Barta's bound for the XXZ model on a 16-site fragment of the body-centred cubic lattice

For 16 spins 1/2, H = Σ (SᵢˣSⱼˣ + SᵢʸSⱼʸ + 0.5 SᵢᶻSⱼᶻ) over 29 bonds: 1–3, 1–4, 1–5, 2–4, 2–5, 2–6, 3–7, 3–8, 4–8, 4–10, 5–8, 5–9, 5–10, 6–10, 7–11, 7–12, 8–11, 8–12, 8–13, 9–12, 9–13, 10–13, 11–14, 11–15, 12–14, 12–15, 13–15, 14–16, 15–16. Bound the lowest energy E with total Sᶻ = 0, and the step from E to the lowest energy with Sᶻ = 1.

Bounds are rounded outwards (lower ones down, upper ones up) unless marked “about”, and the stars' minima are rounded down. Errors and the step's range come from the printed bounds.

Rotating the sublattice {1,2,7,8,9,10,14,15} by π about z (Marshall) makes every exchange element −1/2, so E ≥ min Hψ/ψ for any ψ > 0 on the 12,870 configurations with 8 spins down. If a counts antiparallel bonds, ψ = 1 has Hψ/ψ = 3.625 − 0.75a. As a is at most 29 and averages 29×2×8×8/(16×15) = 232/15, −18.125 ≤ E ≤ −7.975.

Take ψ = tᵃ with t = 1.15. Exchanging an antiparallel bond's spins adds −½t^(the change in a) to the diagonal energy. The worst configuration at 12 of the 22 values of a:
a | configurations | down spins of the worst | Hψ/ψ
29 | 2 | {1,2,7,8,9,10,14,15} | −3.625 − ½(2t⁻³ + 4t⁻⁴ + 5t⁻⁵ + 10t⁻⁶ + 3t⁻⁷ + 3t⁻⁸ + 2t⁻⁹) ≥ −10.170
25 | 8 | {1,2,3,8,9,10,14,15} | −2.625 − ½(t⁴ + 4t⁻³ + 7t⁻⁴ + 4t⁻⁵ + 7t⁻⁶ + 2t⁻⁷) ≥ −9.700
23 | 44 | {3…7,9,14,15} | −2.125 − ½(2t + 2t⁻¹ + 6t⁻² + 4t⁻³ + 6t⁻⁴ + 3t⁻⁵) ≥ −10.190
21 | 168 | {2,3,4,7,9,10,14,15} | −1.625 − ½(t⁴ + t³ + t + 2 + 3t⁻¹ + 4t⁻² + 3t⁻³ + 5t⁻⁴ + t⁻⁵) ≥ −10.316
20 | 338 | {2,3,4,9,10,11,14,15} | −1.375 − ½(2t² + 2t + 2 + 5t⁻¹ + 8t⁻² + t⁻³) ≥ −10.375
19 | 612 | {1,2,5,7,10,13,14,15} | −1.125 − ½(t⁵ + t⁴ + t² + t + 3 + 4t⁻¹ + 5t⁻² + 3t⁻³) ≥ −10.358
17 | 1580 | {3,4,6,8,9,11,13,14} | −0.625 − ½(t⁵ + t³ + 3t² + 2t + 5 + 3t⁻¹ + 2t⁻²) ≥ −10.086
15 | 2300 | {1,4,6,7,9,10,12,14} | −0.125 − ½(2t⁵ + t⁴ + t² + 7t + 4) ≥ −9.698
13 | 1322 | {1,2,5,6,7,9,12,14} | 0.375 − ½(4t⁵ + 2t³ + t² + 4t + 2) ≥ −9.130
11 | 308 | {1…5,8,11,14} | 0.875 − ½(t⁶ + t⁵ + 3t⁴ + 2t³ + 2t² + 2t) ≥ −7.905
9 | 48 | {1…5,7,8,11} | 1.375 − ½(t⁶ + t⁵ + 4t⁴ + 3t³) ≥ −6.567
7 | 8 | {1…7,10} | 1.875 − ½(t⁶ + 3t⁴ + 3t³) ≥ −4.187
The other values of a give at least −10.330, so E ≥ −10.375. Raising t worsens the row a = 19, and lowering it a = 20. Numerically, those values of a hold 12% and 8.8% of the true state's weight.

For comparison, a star of d bonds with Sᶻ = m has its lowest level at −Δ/4 − ½√((d+1)²/4 + (Δ² − 1)m²) if |m| ≤ (d − 1)/2, where Δ = 0.5 is the zz coupling. Its polarized states, at Δd/4, lie higher. H is the sum of the stars of 2, 3, 4 and 5 bonds around {3,4,5,6,11,12,13,16}, with the minima −0.125 − ½√(1.5² − 0.75×0.5²), −0.125 − 4/4, −0.125 − ½√(2.5² − 0.75×0.5²) and −0.125 − 6/4, so E ≥ −2×0.844 − 1.125 − 3×1.357 − 2×1.625 = −10.134.

The eigenvector certifies −9.11056 ≤ E ≤ −9.11055. Barta's and Rayleigh's bounds, each optimized, with parameters counted after symmetry and errors relative to that upper end:
  tᵃ (1 parameter): −10.362 (14%) and −8.867 (2.7%)
  a factor per bond (16 parameters, 0.2 s): −9.825 (7.8%) and −8.974 (1.5%)
  + pairs at distance 2 (40 parameters, 0.9 s): −9.571 (5.1%) and −9.077 (0.37%)
  + all pairs (56 parameters, 2 s): −9.428 (3.5%) and −9.094 (0.18%)
Rayleigh's best t is about 1.192, and at its unrounded value Barta's bound is about −10.6.

With 7 spins down, such functions give [−9.211, −8.858]. So by them alone the step lies between −9.211 + 9.094 = −0.117 and −8.858 + 9.428 = 0.57, which doesn't even show its sign. That sector's eigenvector certifies [−8.87027, −8.87026], and the two eigenvectors narrow the difference to [0.24028, 0.2403].